Bottom of the lowest band, from local energies, in a rectangular lattice with plane group p2mm

A particle in the infinite continuum has H = −∇² + V, where

V = −0.6 C₁ − 0.5 C₂ + 0.5 C₃
C₁ = cos y
C₂ = cos x cos y
C₃ = cos 2x

The coordinates are the phases bᵢ·r of the cell's reciprocal basis, so ∇² = ∂x² + 2∂y², with energies in units of ħ²b₁²/2m. Reciprocal vectors G = (h, j) have integer entries, and |G|² = h² + 2j². Bound the least energy E₀, which is measured from V's mean.

Bounds are rounded outwards (lower ones down, upper ones up). Percentages come from the printed numbers.

Term by term V ≥ −(0.6×1 + 0.5×1 + 0.5×1) = −1.6, and subdividing the cell proves V ≥ v = −1.17. To improve on E₀ ≥ −1.17, write H = (∇ + ∇S)†·(∇ + ∇S) + ε, with S real and periodic. Here ε = V + ∇²S − |∇S|² is the local energy of exp(−S). The first term is nonnegative and annihilates exp(−S), so min ε ≤ E₀ ≤ max ε (Barta).

Build S from C₁, C₂ and C₃. Each symmetrized wave C below has −∇²C = tC, so its coefficient in ∇Cᵢ·∇Cⱼ is that in CᵢCⱼ times (tᵢ + tⱼ − t)/2.

wave | t | size at most
C₁ | 2 | 1
C₂ | 3 | 1
C₃ | 4 | 1
C₄ = cos x | 1 | 1
C₅ = cos 2x cos y | 6 | 1
C₆ = cos 2y | 8 | 1
C₇ = cos x cos 2y | 9 | 1
C₈ = cos 3x cos y | 11 | 1
C₉ = cos 2x cos 2y | 12 | 1
C₁₀ = cos 4x | 16 | 1

C₁² = 1/2 + (1/2) C₆, so |∇C₁|² = 1 − C₆
C₁C₂ = (1/2) C₄ + (1/2) C₇, so ∇C₁·∇C₂ = C₄ − C₇
C₁C₃ = C₅, so ∇C₁·∇C₃ = 0
C₂² = 1/4 + (1/4) C₃ + (1/4) C₆ + (1/4) C₉, so |∇C₂|² = 3/4 + (1/4) C₃ − (1/4) C₆ − (3/4) C₉
C₂C₃ = (1/2) C₂ + (1/2) C₈, so ∇C₂·∇C₃ = C₂ − C₈
C₃² = 1/2 + (1/2) C₁₀, so |∇C₃|² = 2 − 2 C₁₀

For S = s₁C₁ + s₂C₂ + s₃C₃, ε has mean −s₁² − 0.75 s₂² − 2 s₃², and its terms include C₁ times −0.6 − 2 s₁, C₂ times −0.5 − 3 s₂ − 2 s₂s₃ and C₃ times 0.5 − 4 s₃ − 0.25 s₂².

The coefficients −0.3, −1/6 and 0.125 would make ∇²S cancel V. Tuned for a term-by-term estimate, S = −0.3 C₁ − 0.15 C₂ + 0.12 C₃ gives
ε = −0.135675 − 0.014 C₂ + 0.014375 C₃ − 0.09 C₄ + 0.095625 C₆ + 0.09 C₇ − 0.036 C₈ + 0.016875 C₉ + 0.0288 C₁₀.
The waves add up to at most 0.3857 in size, so E₀ ≥ −0.522.

Tuned for the true minimum, S = −0.22 C₁ − 0.15 C₂ + 0.11 C₃ gives
ε = −0.089475 − 0.16 C₁ − 0.017 C₂ + 0.054375 C₃ − 0.066 C₄ + 0.054025 C₆ + 0.066 C₇ − 0.033 C₈ + 0.016875 C₉ + 0.0242 C₁₀.
Subdivision proves −0.290 ≤ ε ≤ 0.28 everywhere.

Since min ε is concave in S, it can be maximized numerically, and then proved by subdivision. The listed waves join S in order of their terms' sizes in the last ε above. The shortfall is measured from the upper end of −0.1383021 ≤ E₀ ≤ −0.1383020, which Ritz's method and a Schur complement give in 499 fully symmetric functions (the ground state is positive, so it has that symmetry).

waves in S | rounded coefficients of C₁, C₂, C₃ | E₀ ≥ | relative shortfall | time
C₁, C₂ and C₃ | −0.22, −0.15, 0.11 | −0.285 | 106% | 32 ms
+ C₄, C₇ | −0.25, −0.15, 0.11 | −0.222 | 61% | 39 ms
+ C₆, C₈, C₁₀ | −0.29, −0.13, 0.12 | −0.166 | 20% | 36 ms
+ C₅, C₉ | −0.29, −0.14, 0.12 | −0.163 | 18% | 67 ms
+ 10 more from the previous row's ε | −0.29, −0.15, 0.12 | −0.1418 | 2.5% | 0.1 s
+ 20 more from the previous row's ε | −0.30, −0.15, 0.12 | −0.138366 | 0.046% | 0.5 s

The dual of the first row minimizes the energy over densities subject only to the uncertainty relation ⟨−∇²⟩ ≥ ⟨C₁⟩²/⟨1 − C₆⟩ and those for other mixtures of C₁, C₂ and C₃. These means are uncertified:

mean of | relaxed density | ground state
C₁ | 0.47 | 0.29
C₂ | 0.20 | 0.08
C₃ | −0.17 | −0.11
−∇² | 0.18 | 0.13

Second-order perturbation theory gives −0.6²×(1/2)/2 − 0.5²×(1/4)/3 − 0.5²×(1/2)/4 ≈ −0.1421, which is provably too low, by about 2.7% of |E₀|.